Eleven strictly correlated electrons in a dome-shaped cloud with a super-Gaussian core

In continuous three-dimensional space, eleven electrons have a density ρ that is the sum of a part ∝ exp(−r³), holding 2, and a part ∝ (1 − r²/100)³ for r < 10, holding 9. Pairs at distance d repel with w = 1/d. V is the least mean repulsion of any plan, a joint distribution of the 11 positions with density ρ.

Bounds on V and on integrals are rounded outwards (lower ones down, upper ones up), and percentages come from the printed numbers unless stated otherwise. The tangent's constant term is rounded down.

For a closed-form bound, project each position stereographically to a unit vector X in four dimensions, with r = 3.1 on the equator. Then 1/d = cc′/|X − X′| for c² = 6.2/(9.61 + r²). By its tangent in |X − X′|² near 1.5², 1/|X − X′| is at least 0.7037 + 0.2963 X·X′. The pair sums are squares of Σc and ΣcX less self-terms, and a mean square is at least the squared mean. With ∫ρc ≥ 5.573, ∫ρc² ≤ 3.112 and |∫ρcX| ≥ 0.29, this gives V ≥ ½[0.7037(5.573² − 3.112) + 0.2963(0.29² − 3.112)] ≥ 9.38.

Upper bounds. The mean number N(r) within r is 1, 2, … at r = 0.869, 1.38, 2.68, 3.49, 4.11, 4.67, 5.21, 5.76, 6.36, 7.14. Cut ρ into 2200 thin shells of equal weight, deal them into 200 equally likely configurations, optimize each one's angles and rotate it at random. Placing electrons at N(r) = t, 1 + t, 2 + t, … for 0 < t < 1 gives V ≤ 9.9900, the zigzag t, 2 − t, 2 + t, 4 − t, 4 + t, … gives 9.9393, and annealing the deal gives 9.9299 (9 s).

Lower bounds. Suppose w ≥ g = u(r) + u(r′) + Σ_{l≤L} K_l(r, r′) P_l(cos θ) at all radii and mutual angles θ, where each kernel K_l is positive semidefinite. Summed over all pairs and self-pairs, its term is a sum of squared multipole moments, which average at least those of ρ (zero for l > 0). So V ≥ 10∫ρu + ½∬ρρK₀ − ½Σ∫ρK_l(r, r). A semidefinite program finds g in 20 radial splines, and interval arithmetic checks it everywhere, lowering it slightly where needed. Gaps to the best plan are relative to its repulsion:
L | unknowns | V ≥ | gap | time | g at r = r′ = 4.4
0 | 210 | 7.9345 | 20% | 6 s | 0.114
1 | 420 | 9.6585 | 2.7% | 11 s | 0.160 + 0.064 cos θ
2 | 630 | 9.8732 | 0.57% | 9 s | 0.174 + 0.086 cos θ + 0.026 P₂
3 | 840 | 9.9187 | 0.11% | 10 s | 0.181 + 0.100 cos θ + 0.042 P₂ + 0.011 P₃
4 | 1050 | 9.9188 | 0.11% | 12 s | 0.181 + 0.099 cos θ + 0.041 P₂ + 0.011 P₃
Terms of g under 0.0005 in size are left out.

So 9.9188 ≤ V ≤ 9.9299. What follows is uncertified. In the best plan, multipole fluctuations account for 5% of the unrounded gap (l = 0), 7% (l = 1), 11% (l = 2) and 6% (l = 3). The rest is any other l, w − g on the plan's pairs, and discretization.

The bound's derivative approximates the Kantorovich potential v = δV/δρ; a trap −v would balance the repulsion. The last three columns are averages over the best plan, for an electron at r and for the count within r:
r | N(r) | ρ | v − v(8.2) | r² × outward force | distance to nearest neighbour | count's variance
0.47 | 0.20 | 0.44 | 2.13 | 0.08 | 1.7 | 0.16
0.7 | 0.60 | 0.35 | 2.03 | 0.23 | 1.6 | 0.24
1.2 | 1.74 | 0.098 | 1.78 | 0.74 | 1.8 | 0.21
2.4 | 2.74 | 0.012 | 1.24 | 2.19 | 2.4 | 0.25
3.4 | 3.88 | 0.0098 | 0.911 | 3.38 | 3.4 | 0.75
4.1 | 4.98 | 0.0081 | 0.721 | 4.29 | 3.8 | 0.31
4.7 | 6.06 | 0.0067 | 0.577 | 5.02 | 4.3 | 0.68
5.3 | 7.17 | 0.0052 | 0.450 | 5.66 | 4.7 | 0.83
5.9 | 8.25 | 0.0039 | 0.336 | 6.23 | 5.1 | 0.45
6.6 | 9.34 | 0.0025 | 0.218 | 6.84 | 5.6 | 0.61
7.6 | 10.43 | 0.0011 | 0.0745 | 7.54 | 6.4 | 0.52
8.2 | 10.78 | 0.00050 | 0 | 7.87 | 6.7 | 0.17

How closely the rounded series for g follow w at r = r′ = 4.4:
θ | w | L = 1 | L = 2 | L = 4
15° | 0.871 | 0.222 | 0.280 | 0.322
30° | 0.439 | 0.215 | 0.265 | 0.296
45° | 0.297 | 0.205 | 0.241 | 0.259
60° | 0.227 | 0.192 | 0.214 | 0.221
75° | 0.187 | 0.177 | 0.186 | 0.186
90° | 0.161 | 0.160 | 0.161 | 0.161
105° | 0.143 | 0.143 | 0.141 | 0.143
120° | 0.131 | 0.128 | 0.128 | 0.131
150° | 0.118 | 0.105 | 0.116 | 0.117
180° | 0.114 | 0.096 | 0.114 | 0.112

Each program's dual is a relaxed pair distribution. In any plan 11 + 2⟨Σ_{i<j} P_l(cos θ)⟩ is a mean square, but these distributions need to keep it nonnegative only for l ≤ L:
l | L = 1 | L = 2 | L = 4 | plan
1 | 0.1 | 0.1 | 0.1 | 0.1
2 | −38 | 2.6 | 2.1 | 1.9
3 | 23 | −27 | 4 | 2.3
4 | 43 | 49 | 13 | 12
5 | −4 | −1.2 | 30 | 22
6 | −7 | 27 | 8 | 6

Some of the plan's configurations, as radii and angles from the outermost, with their repulsion before rounding:
7.1 at 0°, 7.0 at 89°, 6.0 at 131°, 5.8 at 130°, 5.8 at 78°, 4.6 at 75°, 2.9 at 142°, 2.8 at 63°, 2.4 at 53°, 1.3 at 122°, 0.37 at 65°: repulsion 9.89
7.5 at 0°, 7.4 at 96°, 6.4 at 118°, 5.4 at 78°, 4.4 at 137°, 4.3 at 78°, 3.8 at 62°, 3.4 at 144°, 2.0 at 42°, 1.1 at 93°, 0.54 at 108°: repulsion 9.90
8.6 at 0°, 7.2 at 104°, 6.0 at 114°, 5.3 at 77°, 4.7 at 78°, 4.3 at 135°, 3.6 at 57°, 3.2 at 147°, 2.3 at 45°, 0.95 at 87°, 0.65 at 106°: repulsion 9.86
6.7 at 0°, 6.4 at 142°, 5.9 at 102°, 5.6 at 79°, 5.3 at 91°, 4.2 at 146°, 4.2 at 68°, 3.6 at 69°, 1.4 at 132°, 1.2 at 33°, 0.75 at 102°: repulsion 10.0
8.3 at 0°, 7.9 at 120°, 5.2 at 86°, 5.0 at 75°, 5.0 at 130°, 5.0 at 98°, 3.2 at 154°, 3.0 at 48°, 2.7 at 61°, 0.83 at 116°, 0.74 at 72°: repulsion 9.85